Barta's bound for the Heisenberg model on a 14-site fragment of the simple cubic lattice

For 14 spins 1/2, H = Σ Sᵢ·Sⱼ over 20 bonds: 1–2, 1–6, 2–3, 2–8, 3–4, 3–11, 4–13, 5–6, 5–7, 6–8, 7–8, 7–10, 8–9, 8–11, 9–12, 10–11, 11–12, 11–13, 12–14, 13–14. Bound the lowest energy E with total Sᶻ = 0, and the step from E to the lowest energy with Sᶻ = 1.

Bounds are rounded outwards (lower ones down, upper ones up) unless marked “about”. Errors and the step's range come from the printed bounds.

Rotating the sublattice {1,3,5,8,10,12,13} by π about z (Marshall) makes every exchange element −1/2, so E ≥ min Hψ/ψ for any ψ > 0 on the 3432 configurations with 7 spins down. By Lieb–Mattis the ground state has spin (7 − 7)/2 = 0, so E is its energy. If a counts antiparallel bonds, ψ = 1 has Hψ/ψ = 5 − a. As a is at most 20 and averages 20×2×7×7/(14×13) = 140/13, −15 ≤ E ≤ −5.769.

Take ψ = tᵃ with t = 1.25. Exchanging an antiparallel bond's spins adds −½t^(the change in a) to the diagonal energy. The worst configuration at each a:
a | configurations | down spins of the worst | Hψ/ψ
20 | 2 | {1,3,5,8,10,12,13} | −5 − ½(10t⁻³ + t⁻⁴ + 2t⁻⁵ + 6t⁻⁶ + t⁻⁸) ≥ −8.963
17 | 20 | {1,3,5,8,9,10,13} | −3.5 − ½(t³ + t⁻¹ + 8t⁻³ + 7t⁻⁴) ≥ −8.359
16 | 38 | {2,4,5,8,10,12,13} | −3 − ½(2t + 1 + 2t⁻¹ + 2t⁻² + 6t⁻³ + 3t⁻⁴) ≥ −8.341
15 | 76 | {1,3,5,9,10,12,13} | −2.5 − ½(t⁵ + 6t⁻¹ + 2t⁻² + 4t⁻³ + 2t⁻⁴) ≥ −8.500
14 | 184 | {2,4,6,7,8,12,13} | −2 − ½(t² + 3t + 2 + 5t⁻¹ + t⁻² + 2t⁻³) ≥ −8.489
13 | 336 | {1,3,5,9,10,11,13} | −1.5 − ½(t⁴ + t² + 3t + 1 + 7t⁻¹) ≥ −8.677
12 | 510 | {1,3,5,10,11,12,13} | −1 − ½(t⁸ + 2t + 1 + 8t⁻¹) ≥ −8.931
11 | 676 | {1,3,5,9,10,11,12} | −0.5 − ½(2t⁴ + 2t³ + 2t + 1 + 4t⁻¹) ≥ −8.245
10 | 684 | {1,2,3,5,10,11,12} | −½(3t⁴ + t³ + 4t + 2t⁻¹) ≥ −7.939
9 | 464 | {2,3,4,6,7,8,9} | 0.5 − ½(t⁶ + t⁴ + 2t³ + 2t + 3t⁻¹) ≥ −7.032
8 | 278 | {2,3,4,5,7,8,9} | 1 − ½(2t⁴ + 4t³ + t² + t) ≥ −6.754
7 | 120 | {2,3,7…11} | 1.5 − ½(t⁶ + t⁴ + 3t³ + t² + t) ≥ −5.964
6 | 36 | {3,4,5,7,10,11,13} | 2 − ½(4t⁴ + 2t³) ≥ −4.836
5 | 4 | {1,2,3,5,6,7,8} | 2.5 − ½(t⁴ + 2t³ + t² + t) ≥ −2.081
4 | 4 | {1,2,5…9} | 3 − ½(t⁸ + t⁴ + 2t³) ≥ −3.155
So E ≥ −8.963. Raising t worsens the row a = 12, and lowering it a = 20. Numerically, those values of a hold 8.8% and 16% of the true state's weight.

For comparison, H is the sum of the stars of 2, 3 and 5 bonds around {1,3,5,8,10,12,13}, with the minima −(2 + 2)/4, −(3 + 2)/4 and −(5 + 2)/4, so E ≥ −3×1 − 3×1.25 − 1.75 = −8.5.

The eigenvector certifies −7.65604 ≤ E ≤ −7.65603. Barta's and Rayleigh's bounds, each optimized, with parameters counted after symmetry and errors relative to that upper end:
  tᵃ (1 parameter): −8.950 (17%) and −7.322 (4.4%)
  a factor per bond (11 parameters, 0.1 s): −8.360 (9.2%) and −7.491 (2.2%)
  + pairs at distance 2 (26 parameters, 0.1 s): −8.078 (5.5%) and −7.565 (1.2%)
  + all pairs (42 parameters, 0.3 s): −7.926 (3.5%) and −7.610 (0.60%)
Rayleigh's best t is about 1.398, and at its unrounded value Barta's bound is about −13.0.

With 6 spins down, such functions give [−7.713, −7.255]. So by them alone the singlet–triplet gap lies between −7.713 + 7.61 = −0.103 and −7.255 + 7.926 = 0.671, which doesn't even show its sign. That sector's eigenvector certifies [−7.29339, −7.29338], and the two eigenvectors narrow the difference to [0.36264, 0.36266].